Temple and Schur bounds for Fe₃Cu as a centred triangle

Sites 1, 2, 3 are Fe³⁺ (s = 5/2); site 4 is Cu²⁺ (s = 1/2). H = Σ J Sᵢ·Sⱼ over 6 bonds (model values, cm⁻¹):
J = 55 on 1–3
J = 50 on 1–2
J = 40 on 1–4, 2–3, 2–4, 3–4
Bound E(S), the lowest energy of total spin S, and find the ground state's spin.

Bounds are rounded outwards (lower ones down, upper ones up), and the squared elements w and the terms of Schur's sum are rounded up. Errors and differences come from the printed numbers.

With S(…) summing spins, H is H₀ = 40 S₂·S₃ + 50 S₁·S(2,3) + 40 S(1,2,3)·S₄ plus V = 5 S₁·S₃. If S(2,3) and S(1,2,3) have spins a and b, H₀ has Kambe's levels ε = −5 a(a+1) + 5 b(b+1) + 20 S(S+1) − 583.75. Also 5 S₁·S₃ ≥ −5×(5/2)×(5/2 + 1) = −43.75.

By Weyl, a sector's nth level is at least its nth ε − 43.75; ρ is this bound for n = 2. Its first Kambe state has ⟨H⟩ = η ≥ E, where each bond of V adds J × projection factors × the dot product of the groups it joins. V's squared elements w to other states follow from 6j symbols, and only nonzero ones are listed. Temple gives E ≥ η − Σw/(ρ − η) if η < ρ. The Schur complement gives E ≥ L if L < ρ and Σ w/(ε − 43.75 − L) ≤ η − L.

S = 1, 6 multiplets: (a, b) = (4, 3/2) at ε = −625, (3, 1/2) at −600, (3, 3/2) at −585, (2, 1/2) at −570, …
  η = −625 + 5×(1/2)×(−25/2) = −656.25, and ρ = −643.75.
  To (3, 3/2) at −585: w = 5²×75/28 < 66.97
  Temple: E ≥ −656.25 − 66.97/12.5 ≥ −661.61.
  Schur: L = −658.51 works, as 66.97/29.76 ≤ 2.251 ≤ 2.26.

S = 0, 2 multiplets: (a, b) = (3, 1/2) at ε = −640, (2, 1/2) at −610.
  η = −640 + 5×(1/2)×(−10) = −665, and ρ = −653.75.
  To (2, 1/2) at −610: w = 5²×27/16 < 42.19
  Temple: E ≥ −665 − 42.19/11.25 ≥ −668.76.
  Schur: L = −667.97 works, as 42.19/14.22 ≤ 2.967 ≤ 2.97.

Diagonalization certifies −657.60071 ≤ E(1) ≤ −657.60070. Errors from that upper end, relative to η − E ≈ −656.25 + 657.6007 = 1.3507, with Schur and Ritz keeping the lowest Kambe states exactly:
  Weyl: ≥ −668.75 (825%)
  Temple: ≥ −661.61 (297%)
  1 to 2 states: ≥ −658.51 (67%), ≤ −656.25 (100%)
  3 states: ≥ −657.624 (1.7%), ≤ −657.555 (3.4%)
  5 states: ≥ −657.60115 (0.033%), ≤ −657.59972 (0.073%)
Second-order perturbation theory, −656.25 − 66.97/40 ≈ −657.92, is too low by 24% of η − E.

For other spins Weyl gives E(2) ≥ −613.75 from (5, 5/2), E(3) ≥ −493.75 from (5, 5/2), E(4) ≥ −298.75 from (5, 7/2), and no less for the rest. So S = 0 is lowest, by between −657.60071 + 665 = 7.39929 and −657.6007 + 667.97 = 10.3693 cm⁻¹.